Bounding an observable with 2-RDM conditions: 6 electrons in 5 orbitals of piperidine with its N–H13 bond stretched to 2.05 Å

Piperidine (C₅H₁₁N, SMILES C1CCNCC1, with its heavy atoms numbered from the left), with its N–H13 bond stretched from 1.02 to 2.05 Å. Bond lengths in Å: C3–N 1.45. We keep 6 electrons in 5 localized RHF/6-31G orbitals, and freeze the other 42. Filled in the mean field: 1 = σ(C3–N), 2 = sp(N), 3 = σ(N–H13). Empty: 4 = σ*(N–H13), 5 = σ*(C3–N).

H = Σ h_pq E_pq + ½ Σ (pq|rs)(E_pq E_rs − δ_qr E_ps), where E_pq = a_p†a_q + b_p†b_q, and a and b annihilate up and down electrons. Our bounds are for this finite model, defined by these rounded integrals, with h_pq = h_qp, (pq|rs) = (qp|rs) = (rs|pq) and all others zero. Repulsion integrals under 10 were replaced by their mean field. All energies are in millihartree.
h11 = −3314, h22 = −3083, h33 = −2273, h44 = −2377, h55 = −2184, h12 = −191, h13 = −42, h14 = −30, h15 = 465, h23 = −74, h24 = −44, h25 = 60, h34 = −621, h35 = 8, h45 = −18
(11|11) = 748, (11|22) = 515, (11|33) = 363, (11|44) = 436, (11|55) = 666, (22|22) = 776, (22|33) = 395, (22|44) = 483, (22|55) = 490, (33|33) = 442, (33|44) = 459, (33|55) = 336, (44|44) = 520, (44|55) = 406, (55|55) = 655
(12|12) = 30, (13|13) = 21, (14|14) = 27, (15|15) = 169, (23|23) = 28, (24|24) = 44, (25|25) = 31, (34|34) = 179, (35|35) = 12, (45|45) = 21
(11|12) = 18, (11|15) = −64, (11|25) = −39, (11|34) = 159, (11|35) = −20, (11|45) = 10, (22|12) = 33, (22|15) = −143, (22|34) = 180, (22|35) = 10, (22|45) = 26, (33|13) = 19, (33|14) = 15, (33|15) = −69, (33|23) = 20, (33|24) = 22, (44|12) = 14, (44|13) = 15, (44|14) = 11, (44|15) = −106, (44|23) = 14, (44|24) = 18, (44|34) = 47, (55|12) = 10, (55|13) = −12, (55|15) = −18, (55|25) = −32, (55|34) = 143, (55|35) = −20, (55|45) = 13
(12|15) = −17, (12|25) = −23, (13|14) = 23, (13|15) = −14, (13|23) = 12, (13|24) = 15, (13|45) = −17, (14|23) = 14, (14|24) = 18, (14|35) = −13, (14|45) = −21, (15|34) = −62, (15|35) = −11, (23|24) = 34, (24|45) = −11, (34|45) = 13, (35|45) = 12

We want two-sided bounds on A = E42, the one-electron density matrix element between sp(N) and σ*(N–H13), in the lowest singlet. Which conditions matter for it? The variational 2-RDM (two-electron reduced density matrix) lower bound, or bootstrap, is a semidefinite program. Its unknowns are the one- and two-body moments (expectation values), and it minimizes ⟨H⟩ under conditions that the true state meets. The moments that it finds, the minimizer, need not be those of any state. They can be taken real, and averaged over spin rotations. We start with the sum rules ⟨N⟩ = 6, ⟨E_pq N⟩ = 6⟨E_pq⟩ and ⟨S²⟩ = 0, and with ⟨O†O⟩ ≥ 0 for every O that removes two electrons (the P condition), adds two (Q) or moves one (G). To bound A, we minimize ⟨A⟩ or ⟨−A⟩ instead, with the ceiling ⟨H⟩ ≤ −10524.34, which is just above the energy of the trial state. At each step we try further conditions, going on to larger ones, up to a limit, if none gains much. We shortlist them by their results, and from that list keep the cheapest that narrows the range at least three quarters as much as the best. Tables also give the gain in the energy bound.

For orbital 1, say, α1 = a1†a1, β1 = b1†b1, α1′ = 1 − α1, n1 = E11, m1 = 2 − n1, S1 is its spin, and s1 and d1 project on single and double occupation. A configuration lists the number of electrons in each orbital. We compare with a trial state, here the lowest singlet eigenvector, at −10524.350. Its main configurations, with their weights rounded down, are 22200 87.7%, 22020 10.2%, 02202 0.63%, 21120 0.32%, 12111 0.31%, 22110 0.19%. Numbers are computed in floating point unless they are called proved. Proved bounds are rounded outwards. Unproved energies and gains can be off by 1 in their last digit, as we round them so that they add up. Working uses the printed numbers, an expectation value given without working uses the unrounded moments, and a 0 may be a small number rounded.

The trial state has ⟨A⟩ = 0.0430. Adding λA to H, made Hermitian, would change its energy by λ⟨A⟩ − ½χλ² to second order, with χ = 3.52 per hartree. So actual states with a small extra energy g can shift ⟨A⟩ by about √(2χg). P, Q and G bound the energy by −10527.409, which is g = 3.069 below the ceiling, and that suggests a range of ±0.1470. Diagonalizing H + λA for all λ shows that actual singlet states within that g shift it by −0.1491 and +0.1436 at most.

Step 1. The range is −0.1056 to 0.1858, a width of 0.2914. We always look at the end that is further from the trial state's value. Here that is the lower end, the minimizer of ⟨A⟩. We show a few of the moments, rounded, in units of 10⁻⁴. We mostly pick ones that differ a lot from the trial state's, or that A or a test below depends on.
moment | meaning | trial state | minimizer
d5 | σ*(C3–N) doubly occupied | 79 | 96
m2 | holes in sp(N) | 80 | 127
S1·S5 | spin correlation of σ(C3–N) and σ*(C3–N) | −13 | −17
S2·S4 | spin correlation of sp(N) and σ*(N–H13) | −7 | −62
E42 | an electron from sp(N) to σ*(N–H13) | 430 | −1056
E23E43 | electrons from σ(N–H13) to sp(N) and from σ(N–H13) to σ*(N–H13) | 145 | −369
E51E43 | electrons from σ(C3–N) to σ*(C3–N) and from σ(N–H13) to σ*(N–H13) | 819 | 980
Against the trial state, the minimizer changes the terms of H that move no electrons by +1.72. Among the others, it saves most on moving two electrons from σ(C3–N) and σ(N–H13) to σ*(N–H13) and σ*(C3–N) (−2.29), then a pair from σ(C3–N) to σ*(C3–N) (−1.83), then a pair from sp(N) to σ*(C3–N) (−0.77).

In the first two steps we search separately for broken equations ⟨[H, E_pq]⟩ = 0, and may reserve a numbered test for one of them, even if other kinds of test promise more. To find the other numbered tests, we scan thousands of simple inequalities at the minimizer, and pick a few that it breaks, favouring short ones with a large estimated gain.

(1) An eigenstate's energy doesn't change to first order when sp(N) is rotated into σ*(N–H13), so ⟨[H, E42]⟩ = 0. We write out the commutator's largest terms, with the moments as plain numbers, and add the others last.
⟨[H, E42]⟩ = ⟨323 E42 − 44 m3 + 22 m3n4 + 151 E23E43 + 192 E41 + 18 n4 − 36 d4 + …⟩ = 323(−0.1056) − 44(0.2088) + 22(0.4129) + 151(−0.0369) + 192(0.0242) + 18(0.2204) − 36(0.1035) + (−1.31) ≈ −36.21, which is impossible.

(2) The spin of σ*(C3–N) can't pair fully with σ(C3–N) and σ*(N–H13) at once. They have spin j ≤ 1, and its product with a spin ½ is at least −(j + 1)/2. So S5·(S1 + S4) ≥ −s5.
⟨s5 + S1·S5 + S4·S5⟩ = 28 + (−17) + (−19) = −8, which is impossible. The trial state gives 4.6.

(3) The spin of σ(N–H13) can couple to σ*(C3–N) only while that holds one electron, and S3·S5 is −¾ in a singlet and ¼ in a triplet. So S3·S5 ≤ ¼ s5.
⟨¼ s5 − S3·S5⟩ = ¼(28) − 13 = −6, which is impossible. The trial state gives 4.

Erdahl's T1 condition is ⟨O†O + OO†⟩ ≥ 0 for any sum O of products of three annihilators. The three-body terms cancel. T2 is like T1, but for products of a creator followed by two annihilators. Braces limit O to some orbitals. Three sets in braces give the orbitals for each of O's three factors. Doublet or quartet limits O to that spin. We can ask that a few orbitals have a positive reduced density matrix, with only the electron numbers and spins that the other orbitals can complete. Its higher moments are new unknowns, shared with any other condition on those orbitals. The Brillouin conditions are ⟨[H, E_pq]⟩ = 0, which holds in any eigenstate. The stability condition is ⟨[O†, [H, O]]⟩ ≥ 0 for every combination O of the E_pq, which keeps N and S and so can't lower the energy.
A condition's cost is its number of Lagrange multipliers: one for an equation or inequality, and r(r + 1)/2 for each spin block with r rows, which makes 1000 for P, Q and G.
To search for good orbitals for a type of condition, we estimate the gains of many choices for the end that we look at, solve with up to three of the most promising, and list the best for that end. Other candidates may just take the orbitals of a numbered test. In all we solve with 17 conditions, and list 10. From a long list like this one we also drop some at random, but never the best of all for that end.
condition | cost | energy gain | least ⟨A⟩ | greatest ⟨A⟩ | width
(2) alone | 1 | 0.059 | −0.1037 | 0.1854 | 0.2891
(1) alone | 1 | 0.000 | −0.0410 | 0.1228 | 0.1638
Brillouin conditions | 10 | 0.000 | 0.0158 | 0.0691 | 0.0533
density matrix of {3,5} | 15 | 0.065 | −0.1036 | 0.1847 | 0.2883
(3) for every choice of orbitals | 20 | 0.061 | −0.1041 | 0.1847 | 0.2888
density matrix of {1,4,5} | 91 | 0.478 | −0.0922 | 0.1771 | 0.2693
quartet T2 on {1,3,5}†{1,4,5}{3,4,5} | 171 | 1.210 | −0.0725 | 0.1567 | 0.2292
T2 on {1,4,5}†{5}{1,3,4} | 216 | 0.654 | −0.0867 | 0.1730 | 0.2597
T1 on {1,3,4,5} | 220 | 0.830 | −0.0851 | 0.1645 | 0.2496
stability condition | 325 | 0.000 | −0.1056 | 0.1858 | 0.2914
The Brillouin conditions close 0% of the energy gap, but 82% of the range. We keep the Brillouin conditions.

Step 2. We look at the lower end, the minimizer of ⟨A⟩.
moment | meaning | trial state | minimizer
d5 | σ*(C3–N) doubly occupied | 79 | 103
m3 | holes in σ(N–H13) | 2174 | 1746
m1n5 | holes in σ(C3–N) times electrons in σ*(C3–N) | 332 | 408
E42 | an electron from sp(N) to σ*(N–H13) | 430 | 158
E51² | a pair from σ(C3–N) to σ*(C3–N) | −1693 | −1805

(4) W = S4·S5 − S3·S5 vanishes unless σ*(C3–N) has an unpaired electron. If only orbital 4 has one too, W ≥ −¾, and if only 3 has, W ≥ −¼. If both have, W is 0 in the quartet and ±½√3 in the doublets. So, rounding down, W ≥ −⅞ s5.
⟨⅞ s5 + S4·S5 − S3·S5⟩ = ⅞(34) + (−26) − 10 = −6.25, which is impossible. The trial state gives 5.4.

(5) This tests the amplitude for moving two electrons from sp(N) and σ*(N–H13) to σ(N–H13) and σ*(C3–N) with the T1 operators u = a1a3b5, v = a1b3a5 and w = a1a2b4, writing (u,v) for ⟨u†v + vu†⟩.
(u,u) = ⟨α1α3β5 + α1′α3′β5′⟩ = ⟨½ n5 + ¼ m1m3 − ¼ m1n5 − ¼ m3n5 + ⅓ S1·S3 − ⅓ S1·S5 − ⅓ S3·S5⟩ = ½(240) + ¼(127) − ¼(408) − ¼(163) + ⅓(−16) − ⅓(−14) − ⅓(10) = 5
(v,v) = ⟨α1β3α5 + α1′β3′α5′⟩ = ⟨½ n5 + ¼ m1m3 − ¼ m1n5 − ¼ m3n5 − ⅓ S1·S3 + ⅓ S1·S5 − ⅓ S3·S5⟩ = ½(240) + ¼(127) − ¼(408) − ¼(163) − ⅓(−16) + ⅓(−14) − ⅓(10) ≈ 6.3
(w,w) = ⟨α1α2β4 + α1′α2′β4′⟩ = ⟨½ n4 + ¼ m1m2 − ¼ m1n4 − ¼ m2n4 + ⅓ S1·S2 − ⅓ S1·S4 − ⅓ S2·S4⟩ = ½(1825) + ¼(82) − ¼(204) − ¼(153) + ⅓(−3) − ⅓(8) − ⅓(−30) ≈ 850
(u,v) = ⟨−a3†b5†b3a5⟩ = ⟨⅔ S3·S5⟩ = ⅔(10) ≈ 6.7
(u,w) = ⟨a3†b5†b4a2⟩ = ⟨⅓ E32E54 + ⅙ E52E34⟩ = ⅓(−186) + ⅙(−43) ≈ −69
(v,w) = ⟨−a5†b3†b4a2⟩ = ⟨−⅙ E32E54 − ⅓ E52E34⟩ = −⅙(−186) − ⅓(−43) ≈ 45
For O = 9u − 7v + w, (O,O) = 81(5) + 49(6.3) + 850 − 126(6.7) + 18(−69) − 14(45) = −1152.5, which is impossible. The trial state gives 1464.

T2′ extends T2 by letting each of its two squares add its own single annihilators, on any of the same orbitals, to O.
We solve with 22 conditions, and list 10.
condition | cost | energy gain | least ⟨A⟩ | greatest ⟨A⟩ | width
(4) alone | 1 | 0.033 | 0.0159 | 0.0691 | 0.0532
(5) with any coefficients | 6 | 0.017 | 0.0161 | 0.0691 | 0.0530
T1 on {1}{2,3}{4,5} | 46 | 0.060 | 0.0166 | 0.0690 | 0.0524
quartet T2 on {1,2,4,5}†{1,5}{4,5} | 78 | 0.404 | 0.0178 | 0.0683 | 0.0505
T2′ on {1,2} | 81 | 0.000 | 0.0158 | 0.0691 | 0.0533
density matrix of {3,4,5} | 91 | 0.268 | 0.0167 | 0.0681 | 0.0514
T1 on {1,3,4,5} | 220 | 0.835 | 0.0191 | 0.0661 | 0.0470
T2′ on {1,5}†{3,4}{3,4,5} | 321 | 0.543 | 0.0177 | 0.0681 | 0.0504
T2 on {1,4,5}†{3,5}{1,3,4} | 681 | 1.153 | 0.0191 | 0.0653 | 0.0462
all of T1 | 875 | 2.249 | 0.0302 | 0.0566 | 0.0264
We keep all of T1.

Step 3. We look at the upper end, the minimizer of ⟨−A⟩.
moment | meaning | trial state | minimizer
m3 | holes in σ(N–H13) | 2174 | 2480
n4 | electrons in σ*(N–H13) | 2241 | 2604
E32 | an electron from sp(N) to σ(N–H13) | 279 | 379
E42 | an electron from sp(N) to σ*(N–H13) | 430 | 566
E43² | a pair from σ(N–H13) to σ*(N–H13) | −6053 | −6392

We solve with 15 conditions, and list 6.
condition | cost | energy gain | least ⟨A⟩ | greatest ⟨A⟩ | width
T1 on {1,2,3} | 37 | 0.000 | 0.0302 | 0.0566 | 0.0264
T2 on {1,2} | 39 | 0.000 | 0.0302 | 0.0566 | 0.0264
T2 on {1,2}†{1,2,3}{1,3,4} | 484 | 0.066 | 0.0305 | 0.0560 | 0.0255
T2 on {1,2,3,5}†{3,4}{1,2,4} | 1200 | 0.198 | 0.0314 | 0.0547 | 0.0233
T2 on {1,2,3,4} | 2380 | 0.238 | 0.0313 | 0.0541 | 0.0228
T2 on {1,2,3,4}†{1,2,3}{1,4,5} | 2874 | 0.349 | 0.0331 | 0.0533 | 0.0202
We keep T2 on {1,2,3,4}†{1,2,3}{1,4,5}.

Step 4. We look at the upper end, the minimizer of ⟨−A⟩.
moment | meaning | trial state | minimizer
m3 | holes in σ(N–H13) | 2174 | 2406
n4 | electrons in σ*(N–H13) | 2241 | 2510
E32 | an electron from sp(N) to σ(N–H13) | 279 | 352
E42 | an electron from sp(N) to σ*(N–H13) | 430 | 533
E43² | a pair from σ(N–H13) to σ*(N–H13) | −6053 | −6309

We solve with 10 conditions, and list 5.
condition | cost | energy gain | least ⟨A⟩ | greatest ⟨A⟩ | width
quartet T2 on {1,2,5}†{1,3,4}{2,3,4} | 171 | 0.003 | 0.0331 | 0.0531 | 0.0200
T1 on {1,2,3,4} | 220 | 0.000 | 0.0331 | 0.0533 | 0.0202
density matrices of {1,2,3}, {1,2,4} and {1,2,5} | 273 | 0.071 | 0.0335 | 0.0525 | 0.0190
stability condition | 325 | 0.000 | 0.0331 | 0.0533 | 0.0202
density matrix of {1,3,4,5} | 475 | 0.242 | 0.0360 | 0.0501 | 0.0141
We keep the density matrix of {1,3,4,5}.

For comparison, we add whole conditions to P, Q and G in place of ours.
condition | cost | energy gap | width | width with the Brillouin conditions too
all of T1 | 875 | 0.810 | 0.1514 | 0.0264
all of T2′ | 10455 | 0.033 | 0.0348 | 0.0060

For the conditions that we kept, the Lagrange multipliers write A and −A as constants plus terms with nonnegative expectation values (sum-of-squares certificates, too long to print). Rounding them and the trial state, checking in exact arithmetic and rounding the result outwards proves 0.0360 ≤ ⟨A⟩ ≤ 0.0501.